Which of P, Q, G, T1 and T2 are needed: 8 electrons in 7 orbitals of vinyl acetate with its C2–O3 bond stretched to 1.65 Å

Vinyl acetate (C₄H₆O₂, SMILES C=COC(C)=O, with its heavy atoms numbered from the left), with its C2–O3 bond stretched from 1.38 to 1.65 Å. Bond lengths in Å: C1–C2 1.32; C4–O6 1.20. We keep 8 electrons in 7 atom-centred combinations of RHF/6-31G orbitals, and freeze the other 38. They are 1 = sp(C2→O3), 2 = sp(O3→C2), 3 = p(O3), 4 = p(C4), 5 = p(O6), 6 = p(C1), 7 = p(C2).

H = Σ h_pq E_pq + ½ Σ (pq|rs)(E_pq E_rs − δ_qr E_ps), where E_pq = a_p†a_q + b_p†b_q, and a and b annihilate up and down electrons. Our bounds are for this finite model, defined by these rounded integrals, with h_pq = h_qp, (pq|rs) = (qp|rs) = (rs|pq) and all others zero. All energies are in millihartree.
h11 = −2834, h22 = −3817, h33 = −3442, h44 = −2342, h55 = −2288, h66 = −1831, h77 = −2492, h12 = −321, h34 = −103, h35 = −8, h36 = −2, h37 = −52, h45 = −160, h46 = 3, h47 = −4, h56 = 1, h67 = −119
(11|11) = 714, (11|22) = 456, (11|33) = 369, (11|44) = 223, (11|55) = 195, (11|66) = 314, (11|77) = 583, (22|22) = 959, (22|33) = 759, (22|44) = 329, (22|55) = 228, (22|66) = 213, (22|77) = 342, (33|33) = 800, (33|44) = 343, (33|55) = 224, (33|66) = 195, (33|77) = 293, (44|44) = 654, (44|55) = 372, (44|66) = 136, (44|77) = 195, (55|55) = 810, (55|66) = 124, (55|77) = 180, (66|66) = 612, (66|77) = 331, (77|77) = 626
(12|12) = 13, (13|13) = 4, (16|16) = 2, (17|17) = 50, (23|23) = 70, (24|24) = 1, (27|27) = 1, (34|34) = 3, (37|37) = 2, (45|45) = 5, (67|67) = 5
(11|12) = 9, (11|34) = −1, (11|35) = 2, (11|36) = 1, (11|37) = 1, (11|67) = −16, (22|12) = −3, (22|34) = −12, (22|35) = 9, (22|36) = 3, (22|37) = −3, (22|45) = −4, (22|46) = −1, (22|47) = 1, (22|57) = −1, (22|67) = −6, (33|12) = −11, (33|34) = −9, (33|35) = 8, (33|36) = 3, (33|37) = −8, (33|45) = −6, (33|46) = −1, (33|47) = 1, (33|57) = −1, (33|67) = −3, (44|12) = 2, (44|34) = −7, (44|35) = 1, (44|37) = −1, (44|45) = −7, (44|46) = 1, (44|47) = −2, (44|57) = −1, (44|67) = −2, (55|12) = 5, (55|34) = −6, (55|35) = 8, (55|37) = 1, (55|45) = −14, (55|46) = 1, (55|56) = −1, (55|57) = −3, (55|67) = −2, (66|12) = −6, (66|36) = 2, (66|37) = −3, (66|46) = 1, (66|56) = −1, (66|67) = −11, (77|12) = −3, (77|35) = 1, (77|36) = 1, (77|37) = −5, (77|67) = −12
(12|34) = 1, (12|35) = −1, (12|37) = 3, (13|17) = 6, (13|23) = 5, (13|27) = 2, (14|23) = 1, (16|17) = −4, (16|23) = −1, (17|23) = 11, (17|27) = 1, (23|24) = −3, (23|25) = 1, (23|27) = 2, (34|35) = −1, (35|45) = −1

We want the energy E of the lowest singlet to within 1. In which order should the standard conditions be added, and which make others redundant? The variational 2-RDM (two-electron reduced density matrix) lower bound, or bootstrap, is a semidefinite program. Its unknowns are the one- and two-body moments (expectation values), and it minimizes ⟨H⟩ under conditions that the true state meets. The moments that it finds, the minimizer, need not be those of any state. They can be taken real, and averaged over spin rotations and the changes of orbitals' signs that leave H unchanged. They obey the sum rules ⟨N⟩ = 8, ⟨E_pq N⟩ = 8⟨E_pq⟩ and ⟨S²⟩ = 0, with ⟨b_p†a_q S₊⟩ = 0 since S₊ = Σ a_p†b_p annihilates a singlet. The usual conditions are ⟨O†O⟩ ≥ 0 for every O that removes two electrons (the P condition), adds two (Q) or moves one (G), and each splits into a singlet and a triplet block by the spin of O. We start with P alone. We leave aside doublet T2, which is by far the largest block. At each step we try several further conditions, and keep the cheapest that meets the target, or else the cheapest that gains at least three quarters as much as the best.

For orbital 1, say, α1 = a1†a1, β1 = b1†b1, α1′ = 1 − α1, n1 = E11, m1 = 2 − n1, q1 = n1 − 1, S1 is its spin, and z1 and s1 project on zero and single occupation. A configuration lists the number of electrons in each orbital. The upper bound comes from a trial state, here the lowest singlet eigenvector, at −14327.120. Its main configurations, with their weights rounded down, are 1121111 18.4%, 0221111 12.5%, 1120211 11.9%, 0220211 9.1%, 1121120 4.1%, 1121102 3.6%. Numbers are computed in floating point unless they are called proved. Proved bounds are rounded outwards. Unproved energies and gains can be off by 1 in their last digit, as we round them so that they add up. Working uses the printed numbers, an expectation value given without working uses the unrounded moments, and a 0 may be a small number rounded.

Step 1. P alone gives −18642.761, which leaves a gap of 4315.641. We show a few of the moments, rounded, in units of 10⁻³. We mostly pick ones that differ a lot from the trial state's, or that a test below depends on.
moment | meaning | trial state | minimizer
q5 | excess electrons in p(O6) | 383 | 2662
s2 | sp(O3→C2) singly occupied | 526 | 3554
s5 | p(O6) singly occupied | 545 | 3662
q2q5 | excess electrons in sp(O3→C2) times excess electrons in p(O6) | 150 | 16751
S2·S5 | spin correlation of sp(O3→C2) and p(O6) | −2 | −2461
E21 | an electron from sp(C2→O3) to sp(O3→C2) | 909 | 1250
E54 | an electron from p(C4) to p(O6) | 824 | 1101
Against the trial state, the minimizer changes the terms of H that move no electrons by −4554.84. Among the others, it saves most on moving an electron from p(C4) to p(O6) (−94.19), then an electron from sp(C2→O3) to sp(O3→C2) (−90.90).

To find the numbered tests, we scan thousands of simple inequalities at the minimizer, and pick a few that it breaks, favouring short ones with a large estimated gain.

(1) This tests the spins and occupations of sp(O3→C2) and p(O6) with the G operators u = α2′ and v = α5′.
⟨u†u⟩ = ⟨α2′⟩ = ⟨½ − ½ q2⟩ = 500 − ½(2554) = −777, which is already impossible
⟨v†v⟩ = ⟨α5′⟩ = ⟨½ − ½ q5⟩ = 500 − ½(2662) = −831, which is already impossible
⟨u†v⟩ = ⟨1 − α2 − α5 + α2α5⟩ = ⟨¼ − ¼ q2 − ¼ q5 + ¼ q2q5 + ⅓ S2·S5⟩ = 250 − ¼(2554) − ¼(2662) + ¼(16751) + ⅓(−2461) ≈ 2313
For O = u − v, ⟨O†O⟩ = −777 + (−831) − 2(2313) = −6234, which is impossible. The trial state gives 426.

(2) This tests a diagonal element of Q on p(O6), with u = a5†b5†.
⟨u†u⟩ = ⟨α5′β5′⟩ = ⟨½ − ½ q5 − ½ s5⟩ = 500 − ½(2662) − ½(3662) = −2662, which is impossible. The trial state gives 36.

Erdahl's T1 condition is ⟨O†O + OO†⟩ ≥ 0 for any sum O of products of three annihilators. The three-body terms cancel. T2 is like T1, but for products of a creator followed by two annihilators. Doublet or quartet limits O to that spin.
A condition's cost is its number of Lagrange multipliers: one for an equation or inequality, and r(r + 1)/2 for each spin block with r rows, which makes 3724 for P, Q and G. Its least eigenvalue is that of its matrix at the current minimizer, in the moments' units, with a row for each distinct product of operators. Its gain is the rise in the bound when we add it and solve again.
condition | cost | least eigenvalue | gain
singlet Q | 406 | −2994 | 3226.135
triplet Q | 231 | −1000 | 2258.609
singlet G | 1225 | −11983 | 4271.045
triplet G | 1225 | −5992 | 3102.734
doublet T1 | 6328 | −2997 | 3641.171
quartet T1 | 630 | −1000 | 2252.083
quartet T2 | 10878 | −5992 | 3852.154
We keep singlet Q, and the gap falls to 1089.506.

Step 2.
moment | meaning | trial state | minimizer
q2m3 | excess electrons in sp(O3→C2) times holes in p(O3) | 87 | 2086
q2q5 | excess electrons in sp(O3→C2) times excess electrons in p(O6) | 150 | 3633
S2·S5 | spin correlation of sp(O3→C2) and p(O6) | −2 | 722
S3·S7 | spin correlation of p(O3) and p(C2) | −9 | 864
E23E17 | electrons from p(O3) to sp(O3→C2) and from p(C2) to sp(C2→O3) | 2 | −316

(3) X = α4 + α5 + β5 − α1 − α2 takes integer values, so X(X − 1) ≥ 0.
⟨½X(X − 1)⟩ = ⟨α1 + α2 + α1α2 − α1α4 − α1α5 − α1β5 − α2α4 − α2α5 − α2β5 + α4α5 + α4β5 + α5β5⟩ = 454 + 795 + 8 − 1183 − 156 − 519 − 100 − 1592 − 1110 + 0 + 157 + 199 = −3047, which is impossible. The trial state gives 46.

(4) This tests the spins and occupations of sp(O3→C2), p(O3) and p(C4) with the T1 operators u = a2a3b4 and v = a2b3a4, writing (u,v) for ⟨u†v + vu†⟩.
(u,u) = ⟨α2α3β4 + α2′α3′β4′⟩ = ⟨¼ + ¼ q2 + ¼ q4 − ¼ q2m3 + ¼ q2q4 − ¼ m3q4 + ⅓ S2·S3 − ⅓ S2·S4 − ⅓ S3·S4⟩ = 250 + ¼(589) + ¼(−63) − ¼(2086) + ¼(−921) − ¼(1030) + ⅓(−376) − ⅓(−152) − ⅓(−193) ≈ −638, which is already impossible
(v,v) = ⟨α2β3α4 + α2′β3′α4′⟩ = ⟨¼ + ¼ q2 + ¼ q4 − ¼ q2m3 + ¼ q2q4 − ¼ m3q4 − ⅓ S2·S3 + ⅓ S2·S4 − ⅓ S3·S4⟩ = 250 + ¼(589) + ¼(−63) − ¼(2086) + ¼(−921) − ¼(1030) − ⅓(−376) + ⅓(−152) − ⅓(−193) ≈ −489, which is already impossible
(u,v) = ⟨−a3†b4†b3a4⟩ = ⟨⅔ S3·S4⟩ = ⅔(−193) ≈ −129
For O = u + v, (O,O) = −638 + (−489) + 2(−129) = −1385, which is impossible. The trial state gives 403.

condition | cost | least eigenvalue | gain
triplet Q | 231 | −725 | 806.946
singlet G | 1225 | −2403 | 1069.741
triplet G | 1225 | −711 | 487.334
doublet T1 | 6328 | −798 | 1063.475
quartet T1 | 630 | −962 | 944.523
quartet T2 | 10878 | −1243 | 1065.261
We keep triplet Q, and the gap falls to 282.560.

Step 3.
moment | meaning | trial state | minimizer
m3q6 | holes in p(O3) times excess electrons in p(C1) | 2 | −3169
q1q6 | excess electrons in sp(C2→O3) times excess electrons in p(C1) | 16 | −776
q4q7 | excess electrons in p(C4) times excess electrons in p(C2) | −5 | 3121
S3·S6 | spin correlation of p(O3) and p(C1) | −12 | −563
E21² | a pair from sp(C2→O3) to sp(O3→C2) | 316 | 20

(5) This tests the spins and occupations of p(O3) and p(C1) with the G operators u = a3†a6 and v = b3†b6.
⟨u†u⟩ = ⟨α3′α6⟩ = ⟨¼ m3 + ¼ m3q6 − ⅓ S3·S6⟩ = ¼(852) + ¼(−3169) − ⅓(−563) ≈ −392, which is already impossible
⟨v†v⟩ = ⟨β3′β6⟩ = ⟨¼ m3 + ¼ m3q6 − ⅓ S3·S6⟩ = ¼(852) + ¼(−3169) − ⅓(−563) ≈ −392, which is already impossible
⟨u†v⟩ = ⟨a3†b6†b3a6⟩ = ⟨−⅔ S3·S6⟩ = −⅔(−563) ≈ 375
For O = u − v, ⟨O†O⟩ = −392 + (−392) − 2(375) = −1534, which is impossible. The trial state gives 80.

(6) This tests the spins and occupations of sp(C2→O3), p(C1) and p(C2) with the T1 operators u = a1a6b7 and v = a1b6a7.
(u,u) = ⟨α1α6β7 + α1′α6′β7′⟩ = ⟨¼ + ¼ q1q6 + ¼ q1q7 + ¼ q6q7 + ⅓ S1·S6 − ⅓ S1·S7 − ⅓ S6·S7⟩ = 250 + ¼(−776) + ¼(−774) + ¼(−879) + ⅓(−2) − ⅓(1) − ⅓(−78) ≈ −332, which is already impossible
(v,v) = ⟨α1β6α7 + α1′β6′α7′⟩ = ⟨¼ + ¼ q1q6 + ¼ q1q7 + ¼ q6q7 − ⅓ S1·S6 + ⅓ S1·S7 − ⅓ S6·S7⟩ = 250 + ¼(−776) + ¼(−774) + ¼(−879) − ⅓(−2) + ⅓(1) − ⅓(−78) ≈ −330, which is already impossible
(u,v) = ⟨−a6†b7†b6a7⟩ = ⟨⅔ S6·S7⟩ = ⅔(−78) = −52
For O = u + v, (O,O) = −332 + (−330) + 2(−52) = −766, which is impossible. The trial state gives 7.6.

condition | cost | least eigenvalue | gain
singlet G | 1225 | −1640 | 273.691
triplet G | 1225 | −792 | 118.325
doublet T1 | 6328 | −445 | 266.996
quartet T1 | 630 | −432 | 196.191
quartet T2 | 10878 | −878 | 263.514
We keep singlet G, and the gap falls to 8.869.

Step 4. The unit is now 10⁻⁴.
moment | meaning | trial state | minimizer
q1q2 | excess electrons in sp(C2→O3) times excess electrons in sp(O3→C2) | −4737 | −4491
S1·S2 | spin correlation of sp(C2→O3) and sp(O3→C2) | −3933 | −4100
S1·S7 | spin correlation of sp(C2→O3) and p(C2) | 143 | 467
S2·S7 | spin correlation of sp(O3→C2) and p(C2) | −151 | −483
E43 | an electron from p(O3) to p(C4) | 4107 | 4275
Against the trial state, the minimizer changes the terms of H that move no electrons by −10.18. Among the others, it saves most on moving an electron from p(O3) to p(C4) (−4.75).

(7) This tests the amplitude for moving two electrons from sp(C2→O3) and p(C1) to sp(O3→C2) and p(C2) with the T2 operators u = b2†a1a2 and v = b6†a2a7.
(u,u) = ⟨α1α2β2′ + α1′α2′β2⟩ = ⟨½ s2 + ⅔ S1·S2⟩ = ½(5373) + ⅔(−4100) ≈ −47, which is already impossible
(v,v) = ⟨α2β6′α7 + α2′β6α7′⟩ = ⟨¼ − ¼ q2q6 + ¼ q2q7 − ¼ q6q7 + ⅓ S2·S6 + ⅓ S2·S7 + ⅓ S6·S7⟩ = 2500 − ¼(−189) + ¼(340) − ¼(−2810) + ⅓(446) + ⅓(−483) + ⅓(−5111) ≈ 1619
(u,v) = ⟨a7†b2†b6a1⟩ = ⟨⅙ E21E76 + ⅓ E71E26⟩ = ⅙(8937) + ⅓(−3573) = 298.5
For O = 6u − v, (O,O) = 36(−47) + 1619 − 12(298.5) = −3655, which is impossible. The trial state gives 1148.

(8) This tests the amplitude for moving an electron from sp(C2→O3) to sp(O3→C2) with the G operators u = b2†a1, v = b1†a1 and w = b6†a7.
⟨u†u⟩ = ⟨α1β2′⟩ = ⟨¼ + ¼ q1 − ¼ q2 − ¼ q1q2 + ⅓ S1·S2⟩ = 528
⟨v†v⟩ = ⟨α1β1′⟩ = ⟨½ s1⟩ = 2687
⟨w†w⟩ = ⟨β6′α7⟩ = ⟨¼ − ¼ q6 + ¼ q7 − ¼ q6q7 + ⅓ S6·S7⟩ = 1577
⟨u†v⟩ = ⟨−b2†b1α1⟩ = ⟨−½ E21 + ½ E21m1⟩ = −1246
⟨u†w⟩ = ⟨−a7†b2†b6a1⟩ = ⟨−⅙ E21E76 − ⅓ E71E26⟩ = −298
⟨v†w⟩ = ⟨−a7†b1†b6a1⟩ = ⟨−⅙ E76 − ⅙ E76q1 − ⅓ E16E71⟩ = −6
For O = 6u + 3v + w, ⟨O†O⟩ = 36(528) + 9(2687) + 1577 + 36(−1246) + 12(−298) + 6(−6) = −3700, which is impossible. The trial state gives 1251.

condition | cost | least eigenvalue | gain
triplet G | 1225 | −238 | 3.900
doublet T1 | 6328 | −211 | 6.512
quartet T1 | 630 | −54 | 1.952
quartet T2 | 10878 | −235 | 7.009
We keep doublet T1, and the gap falls to 2.357.

Step 5. The unit is now 10⁻⁵.
moment | meaning | trial state | minimizer
S1·S2 | spin correlation of sp(C2→O3) and sp(O3→C2) | −39335 | −39444
S1·S6 | spin correlation of sp(C2→O3) and p(C1) | −1486 | −2608
S2·S7 | spin correlation of sp(O3→C2) and p(C2) | −1512 | −2575
S3·S4 | spin correlation of p(O3) and p(C4) | −6532 | −7043
E43 | an electron from p(O3) to p(C4) | 41074 | 41684

(9) This tests the spins and occupations of sp(C2→O3), sp(O3→C2) and p(C2) with the T2 operators u = b2†a1a2, v = b3†a1a3 and w = b7†a1a7.
(u,u) = ⟨α1α2β2′ + α1′α2′β2⟩ = ⟨½ s2 + ⅔ S1·S2⟩ = ½(52706) + ⅔(−39444) = 57
(v,v) = ⟨α1α3β3′ + α1′α3′β3⟩ = ⟨½ m3 − z3 + ⅔ S1·S3⟩ = ½(18006) − 219 + ⅔(−614) ≈ 8375
(w,w) = ⟨α1α7β7′ + α1′α7′β7⟩ = ⟨½ s7 + ⅔ S1·S7⟩ = ½(69162) + ⅔(2362) ≈ 36156
(u,v) = ⟨−a2†b3†b2a3⟩ = ⟨⅔ S2·S3⟩ = ⅔(572) ≈ 381
(u,w) = ⟨−a2†b7†b2a7⟩ = ⟨⅔ S2·S7⟩ = ⅔(−2575) ≈ −1717
(v,w) = ⟨−a3†b7†b3a7⟩ = ⟨⅔ S3·S7⟩ = ⅔(−884) ≈ −589
For O = 20u − v + w, (O,O) = 400(57) + 8375 + 36156 − 40(381) + 40(−1717) − 2(−589) = −15411, which is impossible. The trial state gives 22568.

(10) This tests the amplitude for moving an electron from p(C4) to p(C2) with the T1 operators u = a3a4a5 and v = a3a5a7.
(u,u) = ⟨α3α4α5 + α3′α4′α5′⟩ = ⟨¼ + ¼ q4 + ¼ q5 − ¼ m3q4 − ¼ m3q5 + ¼ q4q5 + ⅓ S3·S4 + ⅓ S3·S5 + ⅓ S4·S5⟩ = −3, which is already impossible
(v,v) = ⟨α3α5α7 + α3′α5′α7′⟩ = ⟨¼ + ¼ q5 + ¼ q7 − ¼ m3q5 − ¼ m3q7 + ¼ q5q7 + ⅓ S3·S5 + ⅓ S3·S7 + ⅓ S5·S7⟩ = 30613
(u,v) = ⟨a7†a4α3′ − a7†a4α5⟩ = ⟨−⅙ E74 + ⅙ E74m3 − ⅙ E74q5 + ⅙ E73E34 + ⅙ E54E75⟩ = 1620
For O = 18u − v, (O,O) = 324(−3) + 30613 − 36(1620) = −28679, which is impossible. The trial state gives 3543.

condition | cost | least eigenvalue | gain
triplet G | 1225 | −337 | 0.567
quartet T1 | 630 | −149 | 0.285
quartet T2 | 10878 | −260 | 1.099
We keep quartet T2, and the gap falls to 1.258.

We stop here, at our limit of five steps.

The bound falls short of the target.

T2′ extends T2 by letting each of its two squares add its own single annihilators, on any of the same orbitals, to O.
We are left with singlet P, triplet P, singlet Q, triplet Q, singlet G, doublet T1 and quartet T2, which cost 19705 and leave 1.258. For comparison, P, Q and G leave 4.969, and all nine blocks leave 1.121. Adding all of T2′ to those, at a cost of 74781, would leave 0.103.

For the conditions that we kept, the Lagrange multipliers write H as a constant plus terms with nonnegative expectation values (a sum-of-squares certificate, too long to print). Rounding them and the trial state, checking in exact arithmetic and rounding the result outwards proves −14328.379 ≤ E ≤ −14327.119.
Evaluating the certificate in the trial state shows where the remaining gap is, rounded so as to add up: 0.038 in singlet P, 0.064 in singlet Q, 0.019 in triplet Q, 0.460 in singlet G, 0.251 in doublet T1 and 0.426 in quartet T2. The other condition has under 0.001.